A particle in an octomino

· · A B
C · D ·
E F G ·
H · · ·

A to H are unit squares. Bound the lowest eigenvalue λ of the continuum −∇² in the lettered region, with ψ = 0 on its walls. How is the kinetic energy shared between the directions?

Bounds, including the ranges in percent, are rounded outwards (lower ones down, upper ones up). Gaps and those ranges come from the printed bounds.

Enlarging the region lowers λ, so the enclosing 4×4 box gives λ ≥ π²(1/16 + 1/16) ≥ 1.233. Rounding it into a disc of the same area 8 also lowers it (Faber–Krahn), so λ ≥ 2.4048²π/8 ≥ 2.271. Along a wall-to-wall chord of length ℓ, the kinetic energy is at least π²/ℓ² per unit probability. Summed over the axis-parallel chords through a point, 1/ℓ² is 1/9 + 1/9 = 2/9 in E and G; 1/9 + 1/4 = 13/36 in A; 1/9 + 1 = 10/9 in C, D, F and H; 1/4 + 1 = 5/4 in B. So λ ≥ 2π²/9 ≥ 2.193.

The inscribed 1×3 rectangle ADG gives λ ≤ 10π²/9 ≤ 10.97. A better trial state mixes the normalized ground states of four rectangles, each extended by zero: u₁ on ADG (1×3, level 10.97), u₂ on CEH (1×3, level 10.97), u₃ on EFG (3×1, level 10.97) and u₄ on AB (2×1, level 12.34). Where they overlap, (∫uᵢuⱼ, ∫∇uᵢ·∇uⱼ) is (0.128, 0.282) for u₁u₃; (0.214, 0.767) for u₁u₄; (0.256, 0.563) for u₂u₃. These are rounded to the safe side, and ψ = 5u₁ + 9u₂ + 10u₃ + 2u₄ has ∫ψ² ≥ 273.16 and ∫|∇ψ|² ≤ 2454.06, so λ ≤ 8.984.

Hersch's method gives each shared edge its own number p, and adds p∫ψ² over that edge to the energy on one side and −p∫ψ² on the other, which changes nothing in total. Each square then separates into intervals with these Robin coefficients at their ends (∞ at walls), and λ is at least the lowest square's level. The table gives each interval's two coefficients and its ground state, with rounded constants and coordinates measured within the square, and adds up the exact levels, each rounded down.

square | x ends: ground state | y ends: ground state | level ≥
A | (∞, 1.7): sin(2.22x) | (0, ∞): cos(πy/2) | 4.94 + 2.46 = 7.40
B | (−1.7, ∞): sinh(1.55(1−x)) | (∞, ∞): sin(πy) | −2.42 + 9.86 = 7.44
C | (∞, ∞): sin(πx) | (−1.7, ∞): sinh(1.55(1−y)) | 9.86 − 2.42 = 7.44
D | (∞, ∞): sin(πx) | (−1.5, 0): cosh(1.62(1−y)) | 9.86 − 2.64 = 7.22
E | (∞, 1.4): sin(2.15x) | (1.7, 1.7): cos(1.62y − 0.81) | 4.61 + 2.62 = 7.23
F | (−1.4, −0.1): cosh(1.55(1−x) − 0.065) | (∞, ∞): sin(πy) | −2.41 + 9.86 = 7.45
G | (0.1, ∞): sin(1.63(1−x)) | (∞, 1.5): sin(2.17y) | 2.66 + 4.72 = 7.38
H | (∞, ∞): sin(πx) | (∞, −1.7): sinh(1.55y) | 9.86 − 2.42 = 7.44

Hence λ ≥ 7.22, set by D. Subdividing tightens this. Each row below uses the optimal p on its grid for the lower bound, and Rayleigh–Ritz with piecewise biquadratic functions for the upper one. Graded parts grow as 1:3:5:… from both ends.

parts per side | numbers p | functions | lower | upper | gap/upper | time
1 | 7 | 15 | 7.33 | 8.26 | 11% | 7 ms
2 equal | 46 | 93 | 7.45 | 8.12 | 8.3% | 10 ms
4 equal | 220 | 441 | 7.71 | 8.04 | 4.1% | 30 ms
8 equal | 952 | 1905 | 7.86 | 8.02 | 2.0% | 0.1 s
8 graded | 952 | 1905 | 7.933 | 8.002 | 0.86% | 0.1 s
16 graded | 3952 | 7905 | 7.979 | 7.999 | 0.25% | 0.5 s

The certificate's 7.22 closes 86% of the gap between Faber–Krahn's 2.271 and the upper bound 7.999.

Let T be the ground state's kinetic energy along the x axis. Multiplying that term by t is the same as dividing lengths along the axis by √t, and the new level is at most 7.999 + (t − 1)T.

t | lower | upper | hence
0.25 | 3.2682 | 3.2757 | T ≤ 6.31
0.64 | 6.066 | 6.089 | T ≤ 5.37
0.81 | 7.053 | 7.083 | T ≤ 4.98
1.21 | 8.750 | 8.787 | T ≥ 3.57
1.44 | 9.405 | 9.442 | T ≥ 3.19
4 | 13.311 | 13.340 | T ≥ 1.77

With 7.979 ≤ λ ≤ 7.999, T is 44% to 63% of λ along x (the best trial state has 53.6%).